Young-diagram inequalities for the SU(3) diamond chain

For each n ∈ ℤ, the sites aₙ, bₙ and cₙ have three states (colours), P swaps two sites, and

H = Σₙ [P(aₙ, bₙ) + P(aₙ, cₙ) + P(bₙ, aₙ₊₁) + P(cₙ, aₙ₊₁) − P(bₙ, cₙ)].

Bound the ground-state energy per cell, e, in exact rationals.

Bounds are rounded outwards (lower ones down, upper ones up), but values after ≈ are rounded to the nearest. The gap and percentages come from the printed bounds.

Averaged over n, let x = ⟨P(aₙ, bₙ) + P(aₙ, cₙ) + P(bₙ, aₙ₊₁) + P(cₙ, aₙ₊₁)⟩/4 and y = ⟨P(bₙ, cₙ)⟩, so that e = 4x − y. A block here is two groups of sites, with one coupling inside each and one between them. The sum P(A) of all swaps in a group equals Σ(column − row) over the boxes of its Young diagram, which has at most three rows and is written by row lengths. The swaps across are P(A; B) = P(A ∪ B) − P(A) − P(B), and α⊗β → γ gives the diagrams of A, B and A ∪ B. A block's lowest level, averaged over its images under the lattice's symmetries, is a linear inequality on the means, and a linear program combines these.

Single bonds give x ≥ −1 and y ≤ 1, so e ≥ −4 − 1 = −5.

Blocks of three sites:
- 2P(b₁, c₁; a₁) − P(b₁, c₁) is least for [11]⊗[1] → [111], at 2(−3 + 1) − (−1) = −3, tied with [2]⊗[1] → [21], so 4x − y ≥ −3 (the last optimum had −5).
Then e = (4x − y) ≥ −3. An optimal point is x = −1, y = −1. Such blocks of four, five or six gain nothing in x and y alone.

All two-group blocks of up to six among seven consecutive sites (ordered a₁, b₁, c₁, a₂, …), with 9 unknowns, stay at −3.

From above, take products of antisymmetrized blocks. A swap is −1 inside one, and between blocks its mean is the chance of equal colours. Periods of 1, 2, 3 and 4 cells were searched.
- Single sites, repeated every cell: give colour 1 to a₁ and colour 2 to b₁, c₁. Then x = 0 and y = 1, so e ≤ −1.
- Pairs, repeated every four cells: antisymmetrize a₂b₂ in colours {1, 2}, c₂a₃ in colours {1, 3}, a₄b₄ in colours {1, 3} and c₄a₅ in colours {1, 2}; give colour 2 to b₃, c₃ and colour 3 to b₁, c₁. Then x = (8×0 − 4×1 + 4×1/4)/16 = −3/16 and y = (2×1 + 2×1/4)/4 = 5/8, so e ≤ −11/8 = −1.375.
- Up to three sites, repeated every cell: antisymmetrize c₁a₂b₂ in a singlet. Then x = (−2×1 + 2×1/3)/4 = −1/3 and y = 1/3, so e ≤ −5/3 ≈ −1.6667.

Numerically, weighted clusters of 9 sites certify e ≥ −3.00001 (0.2 s for the best cluster tried), and a matrix-product state of bond dimension 16 certifies e ≤ −2.99999 (1 s). The gap between the rational bounds −3 and −5/3 is 1.33, about 33% of the best upper bound's depth below the infinite-temperature energy of 1. The rational lower bound is within 0.00001 of e.